A Delsarte–Yudin test of orthogonal simplices with 3, 5 and 6 vertices as a ground state of 1/r⁴ on S¹⁰

N = 14 classical particles lie on the unit sphere in ℝ¹¹, and r is the chord between two. The energy E sums 1/r⁴ over all 91 pairs, and E₀ is its minimum. The candidate is the vertices of regular simplices of 3, 5 and 6 points, centred at 0 in mutually orthogonal subspaces.

Bounds are rounded outwards (lower ones down, upper ones up). Unlike other decimals, differences from a bound (also as percentages) use its printed value, and shares of the slack are rounded so that they add up.

The simplices contain 3 pairs with inner product −1/2, 10 pairs with inner product −1/4 and 15 pairs with inner product −1/5, and the other 63 pairs are orthogonal.

With t = x·y = 1 − r²/2, a pair has f(t) = 1/(2 − 2t)². The zonal polynomials of S¹⁰ are P₁ = t, P₂ = (11t² − 1)/10, P₃ = (13t³ − 3t)/10, … Decimals are calculated from unrounded values, and then rounded.
t | partners n (mean) | f | P₂ | P₃
−1/2 | 3/7 | 1/9 | 7/40 | −1/80
−1/4 | 10/7 | 4/25 | −1/32 | 7/128
−1/5 | 15/7 | 25/144 | −7/125 | 31/625
0 | 9 | 1/4 | −1/10 | 0
So E/N = ½ Σ n f = 1623/1120. The candidate's structure factors S_k = 1 + Σ n P_k are S₁ = 0, S₂ = 29/2800, S₃ = 66027/56000, so it's a 1-design. Any configuration's S_k are sums of squares, and for h = Σ c_k P_k,
2E/N = 14c₀ − h(1) + Σ n (f − h) + Σ_(k≥1) c_k S_k.
A bound needs h ≤ f and c₁, c₂, … ≥ 0.

Interpolating f at its own −1/2, −1/2, −1/4, −1/4, −1/5, −1/5, 0, 0 gives Newton coefficients 1/9, 4/27, 128/675, 704/3375, 452/2025, 92/405, 112/405, 44/135, and h = 0.34955 + (398189/477360) P₁ + (76391/60588) P₂ + 1.40131 P₃ + (586318/500175) P₄ + (41902/57375) P₅ + (203168/654075) P₆ + (704/8721) P₇. It proves E₀/N ≥ −0.624, and misses the candidate by (c₂S₂ + c₃S₃ + c₄S₄ + c₅S₅ + c₆S₆ + c₇S₇)/2 ≈ 2.07.

In an ideal 2-design, the 13 partners would have Σt = −1, Σt² = 3/11. Radau quadrature puts them at −1 and the root of 33t + 2, with weights 0.23, 12.77. The divided differences of f at −1, −2/33, −2/33 are
order 0: 1/16, 1089/4900, 1089/4900
order 1: 3333/19600, 35937/85750
order 2: 181863/686000
Newton's products expand as
t + 1 = 1 + P₁
(t + 1)(t + 2/33) = 5/33 + (35/33) P₁ + (10/11) P₂
So h = 37417/137200 + (2211/4900) P₁ + (16533/68600) P₂. The slack f − h = (1089/686000)(t + 1)(t + 2/33)²(237 − 167t)/(1 − t)² is nonnegative on [−1, 1). Hence E₀/N ≥ (14c₀ − h(1))/2 = (14 × 37417/137200 − 18913/19600)/2, and
1.4265 ≤ E₀/N ≤ 1.4492.

These bounds differ by 0.0227, which is 2.3% of the 0.988 saved over random positions. Of the slack, 20.8% comes from t = −1/2, 24.1% from t = −1/4, 22.0% from t = −1/5, 27.6% from t = 0 and 5.5% from S₂. The candidate is not a ground state: numerical descent reaches a verified E/N ≤ 1.4456, which is below the candidate's E/N by 0.00351, or 15% of the gap. So 1.4265 ≤ E₀/N ≤ 1.4456.

Lower degrees give 1.401 (degree 1, contacts at −0.077).